Contact forces on a line: energy bounds for AAAABBB with masses 1 : 2

Particles on a continuous line, at zero total momentum, have H = Σpᵢ²/2mᵢ − Σgᵢⱼ δ(xᵢ − xⱼ), with ħ = 1, masses m_A = 1 and m_B = 2, and couplings g_AA = 1, g_AB = 3 and g_BB = 0. Like particles are bosons. Bound the bottom E of the spectrum of AAAABBB, and test its stability.

Bounds given as decimals are rounded outwards (lower ones down, upper ones up), and decimal values of ε down. Percentages come from the printed numbers.

Pairs. If the kinetic energy is shared out as Σaᵢⱼpᵢⱼ², with pᵢⱼ conjugate to xᵢ − xⱼ, each attractive pair contributes at least −g²/4a. With μ the reduced mass, the naive a = 1/(12μ) drops the pairs' overall motion, and Hall and Post's a = (mᵢ + mⱼ)/(2μΣm) does not. Their optimized version also mixes spectators' momenta into each pᵢⱼ (particles are numbered alphabetically). Percentages are gaps to the best upper bound, relative to its size.
The attractive pairs AA and AB get a = (1/6, 1/8) and E ≥ 6 × (−3/2) + 12 × (−18) = −225 (195%), or a = (1/5, 9/40) and E ≥ 6 × (−5/4) + 12 × (−10) = −255/2 (67%). With p₁₂ = (p₁ − p₂)/2 and p₁₅ = (p₁ − p₅)/2 − (29/222)(p₂ + p₃ + p₄) − (13/222)(p₆ + p₇), the shares can be a = (0.11758, 0.32052), rounded down, and E ≥ −97.00 (27%).

Orderings. Cut space into the orderings of the particles, and split each contact's g into shares y and y′ for the two orderings that meet there. In one ordering, give the particles numbers u that step up by y from left to right. Completing the squares |∂ᵢΨ + 2mᵢuᵢΨ|², with Σmu shifted to 0, absorbs those shares and leaves the energy ε = −2[Σmu² − (Σmu)²/Σm], so E ≥ min ε. One choice is y = g/2. Another is Barta's, 2mᵢuᵢ = −∂ᵢ ln ψ for ψ = exp(−Σκᵢⱼ|xᵢ − xⱼ|) with κ = μg, and then ε is ψ's local energy. Mirror images are counted together.
Here κ = 1/2 (AA), 2 (AB) and 0 (BB).
ordering | ε for y = g/2 | 2mu from ψ | its ε
AAAABBB | −134/5 | −15/2, −13/2, −11/2, −9/2, 8, 8, 8 | −245/2
AAABABB | −361/4 | −15/2, −13/2, −11/2, 4, −1/2, 8, 8 | −201/2
AAABBAB | −1301/20 | −15/2, −13/2, −11/2, 4, 4, 7/2, 8 | −189/2
AAABBBA | −509/20 | −15/2, −13/2, −11/2, 4, 4, 4, 15/2 | −209/2
AABAABB | −419/5 | −15/2, −13/2, 0, −3/2, −1/2, 8, 8 | −165/2
AABABAB | −3069/20 | −15/2, −13/2, 0, −3/2, 4, 7/2, 8 | −153/2
AABABBA | −1749/20 | −15/2, −13/2, 0, −3/2, 4, 4, 15/2 | −173/2
AABBAAB | −321/5 | −15/2, −13/2, 0, 0, 5/2, 7/2, 8 | −149/2
AABBABA | −1581/20 | −15/2, −13/2, 0, 0, 5/2, 4, 15/2 | −169/2
AABBBAA | −25 | −15/2, −13/2, 0, 0, 0, 13/2, 15/2 | −197/2
ABAAABB | −1469/20 | −15/2, −4, −5/2, −3/2, −1/2, 8, 8 | −137/2
ABAABAB | −696/5 | −15/2, −4, −5/2, −3/2, 4, 7/2, 8 | −125/2
ABAABBA | −384/5 | −15/2, −4, −5/2, −3/2, 4, 4, 15/2 | −145/2
ABABAAB | −2841/20 | −15/2, −4, −5/2, 0, 5/2, 7/2, 8 | −121/2
ABABABA | −162 | −15/2, −4, −5/2, 0, 5/2, 4, 15/2 | −141/2
ABBAAAB | −249/4 | −15/2, −4, −4, 3/2, 5/2, 7/2, 8 | −125/2
BAAAABB | −296/5 | −8, −7/2, −5/2, −3/2, −1/2, 8, 8 | −117/2
BAAABAB | −2421/20 | −8, −7/2, −5/2, −3/2, 4, 7/2, 8 | −105/2
BAABAAB | −123 | −8, −7/2, −5/2, 0, 5/2, 7/2, 8 | −101/2
Halving is limited by ABABABA, where u = (0, 3/2, 3, 9/2, 6, 15/2, 9) and E ≥ −2[567/2 − 45²/10] = −162 (112%). Barta's choice is limited by AAAABBB, and gives E ≥ −245/2 (60%).

Best shares. Maximizing min ε, with y + y′ ≥ g at each contact, is a convex problem, whose solution is rounded here. The last column compares its multipliers with the orderings' probabilities in the best one-term trial state, each rounded so that they add up to 1.
ordering | y | ε | probability
AAAABBB | 0.5, 0.5, 0.5, 3.193, 0, 0 | −77.13 | 0.037 / 0.028
AAABABB | 0.5, 0.5, 2.652, −0.193, 1.73, 0 | −77.14 | 0.046 / 0.038
AAABBAB | 0.5, 0.5, 2.858, 0, 1.27, 0.403 | −77.13 | 0.055 / 0.050
AAABBBA | 0.5, 0.5, 3.05, 0, 0, 2.597 | −77.14 | 0.072 / 0.064
AABAABB | 0.5, 2.201, 0.348, 0.5, 1.942, 0 | −77.13 | 0.049 / 0.046
AABABAB | 0.5, 2.349, 0.142, 1.316, 1.058, 0.526 | −77.15 | 0.060 / 0.060
AABABBA | 0.5, 2.495, −0.05, 1.584, 0, 2.474 | −77.11 | 0.081 / 0.077
AABBAAB | 0.5, 2.541, 0, 1.684, 0.5, 0.725 | −77.11 | 0.062 / 0.063
AABBABA | 0.5, 2.694, 0, 1.416, 0.155, 2.275 | −77.12 | 0.086 / 0.082
AABBBAA | 0.5, 2.845, 0, 0, 2.845, 0.5 | −77.14 | 0.043 / 0.041
ABAAABB | 1.809, 0.799, 0.5, 0.5, 2.111, 0 | −77.12 | 0.044 / 0.045
ABAABAB | 1.917, 0.651, 0.5, 1.545, 0.889, 0.643 | −77.15 | 0.055 / 0.060
ABAABBA | 2.031, 0.505, 0.5, 1.812, 0, 2.357 | −77.11 | 0.076 / 0.077
ABABAAB | 2.049, 0.459, 0.986, 1.455, 0.5, 0.831 | −77.12 | 0.058 / 0.063
ABABABA | 2.169, 0.306, 1.188, 1.188, 0.306, 2.169 | −77.18 | 0.041 / 0.041
ABBAAAB | 2.234, 0, 2.014, 0.5, 0.5, 0.969 | −77.13 | 0.052 / 0.060
BAAAABB | 1.191, 0.5, 0.5, 0.5, 2.271, 0 | −77.13 | 0.028 / 0.035
BAAABAB | 1.083, 0.5, 0.5, 1.746, 0.729, 0.766 | −77.12 | 0.036 / 0.046
BAABAAB | 0.951, 0.5, 1.254, 1.254, 0.5, 0.951 | −77.14 | 0.019 / 0.024
So E ≥ −77.18, and with six decimals in y, E ≥ −77.13 (1.0%, 0.2 s).

Upper bounds. The state exp(−Σ c × gap between neighbours) is continuous if each rate c depends only on the two groups that the gap separates, and an ordering then has weight Π1/c, as does its mirror image.
Barta's ψ has c = 15/2 (A|AAABBB), 8 (B|AAAABB), 14 (AA|AABBB), 23/2 (AB|AAABB), 16 (BB|AAAAB), 39/2 (AAA|ABBB), 14 (AAB|AABB), 31/2 (ABB|AAAB) and 24 (BBB|AAAA), and the weighted mean of its ε gives E ≤ −74.41. Rates (7.1, 9.2, 13, 13, 17, 18, 15, 16, 22) give −75.81, and a sum of six such terms gives −76.33 (12 s).

Result. The same method bounds the fragments, whose energies are the break-up thresholds. For the whole cluster, −77.13 ≤ E ≤ −76.33. The thresholds obey E(AAABBB) ≥ −50.32, E(AAAABB) ≥ −46.90, E(AAABB) + E(AB) ≥ −33.37 and E(AABBB) + E(AA) ≥ −28.55, and the rest are no lower than the last, so AAAABBB is stable by at least 26.